Glauber dynamics of the Ising antiferromagnet in a field on the honeycomb lattice with a site on every edge

Every site of the honeycomb lattice with a site on every edge (each corner site has 3 neighbours; each edge site has 2 neighbours) has a spin + or −. A configuration's weight has a factor 3/5 per bond with equal spins and 2 per +. At rate 1 each site is redrawn given the rest. Bound the generator's least nonzero decay rate Δ, for all large periodic systems whose sides are multiples of 6 cells.

All bounds and ranges are rounded outwards (lower limits down, upper ones up). The percentage width comes from the printed bounds.

Dobrushin's bound. A one-site difference between two coupled copies heals at rate 1. It spreads to a neighbour no faster than its influence, the total variation by which it changes that neighbour's law. So Δ ≥ 1 − Σ influence. Throughout, outside neighbours are treated as independent, even if shared or adjacent, which only adds cases. A site's law, as one neighbour (the partner) changes, with one row for each value of its odds:
other neighbours | odds +:− without the partner | P(+) if the partner is +, − | influence
corner site:
++ | 18:25 | 54/179, 6/11 | 480/1969
+− | 2:1 | 6/11, 10/13 | 32/143
−− | 50:9 | 10/13, 250/277 | 480/3601
edge site:
+ | 6:5 | 18/43, 2/3 | 32/129
− | 10:3 | 2/3, 50/59 | 32/177
With the largest influences rounded up, weighting corner and edge sites 5:4 multiplies each term by the neighbour's weight over the site's, and 1 − max((12/5)·32/129, (5/2)·0.2438) gives Δ ≥ 0.3905.

Pairs. Minus the generator is a sum H of projectors hₓ = 1 − (conditional average over site x), which commute unless adjacent, so H² ≥ H + Σ{h,h′} over bonds. Also {h,h′} ≥ −c(th + h′/t) for any t > 0, with c the two sites' maximal correlation given the rest. The largest distinct values:
their odds without each other | joint weights | c²
18:25, 6:5 | [[108,150], [250,125]] | 24000²/(258·375·358·275) = 0.0605
18:25, 10:3 | [[108,54], [250,45]] | 8640²/(162·295·358·99) = 0.0441
2:1, 6:5 | [[36,50], [30,15]] | 960²/(86·45·66·65) = 0.0555
2:1, 10:3 | [[60,30], [50,9]] | 960²/(90·59·110·39) = 0.0405
50:9, 6:5 | [[180,250], [54,27]] | 8640²/(430·81·234·277) = 0.0331
50:9, 10:3 | [[500,250], [150,27]] | 24000²/(750·177·650·277) = 0.0241
So c ≤ 0.246. Then weighting corner and edge sites 5:4 multiplies each term by the neighbour's weight over the site's, and 1 − max((12/5)·0.246, (5/2)·0.246) gives Δ ≥ 0.385.

The coefficient of h may depend on the other sites, which h leaves alone. An exact check shows {h,h′} + ah + a′h′ ≥ 0 with these a, listed by the site's odds without its partner, for partner +, −:
corner site: 18:25 → 0.19, 0.22; 2:1 → 0.17, 0.23; 50:9 → 0.1, 0.19
edge site: 6:5 → 0.28, 0.34; 10:3 → 0.22, 0.28
Over its bonds, a site's a add up to 3·0.19 = 0.57 amid +++ (corner); 0.22 + 2·0.17 = 0.56 amid ++− (corner); 2·0.23 + 0.1 = 0.56 amid +−− (corner); 3·0.19 = 0.57 amid −−− (corner); 2·0.28 = 0.56 amid ++ (edge); 0.34 + 0.22 = 0.56 amid +− (edge); 2·0.28 = 0.56 amid −− (edge). The largest possible sum is 0.57, so Δ ≥ 0.43.

Clusters. A semidefinite program shares the products in H² among the bonds and the connected sets of k sites, so that each set's Σb{h,h′} + Σah is ≥ 0 for every boundary. Then Δ ≥ 1 − Σa, summed over the sets that contain a site.
k | shapes | boundary cases | Δ ≥ (each a constant) | Δ ≥ (each a depends on the neighbours) | unknowns in the latter | seconds
2 | 1 | 6 | 0.397 | 0.455 | 10 | 0.01
3 | 2 | 18 | 0.449 | 0.461 | 33 | 0.04
4 | 2 | 22 | 0.449 | 0.463 | 48 | 0.1
5 | 3 | 37 | 0.460 | 0.465 | 80 | 1
Without the positive products of non-neighbours, k = 5 gives 0.460.

Upper bound. Δ ≤ ⟨H²⟩/⟨H⟩ for any test function. Take Σεₓuₓ, with u = 1, −1 on +, − and ε alternating in sign, of size 4:3 on corner and edge sites. With dₓ = hₓuₓ, the ratio is 1 + 2Σ_bonds Re(ε*ε′)⟨dd′⟩/Σ_sites |ε|²⟨d²⟩. Each average lies between its extremes over all boundary conditions of a surrounding patch:
patch | ⟨d²⟩ corner | ⟨d²⟩ edge | ⟨dd′⟩ | Δ ≤
5 sites (0.01 s) | 0.789 to 0.868 | 0.783 to 0.907 | 0.166 to 0.204 | 0.543
10 sites (0.01 s) | 0.817 to 0.846 | 0.827 to 0.857 | 0.175 to 0.187 | 0.499
14 sites (0.03 s) | 0.829 to 0.84 | 0.834 to 0.851 | 0.179 to 0.185 | 0.484
20 sites (0.5 s) | 0.831 to 0.836 | 0.838 to 0.844 | 0.18 to 0.183 | 0.477
Per cell, the last is 1 + (−144·0.18)/(32·0.836 + 27·0.844). So 0.465 ≤ Δ ≤ 0.477, a width of 2.5% of the upper bound.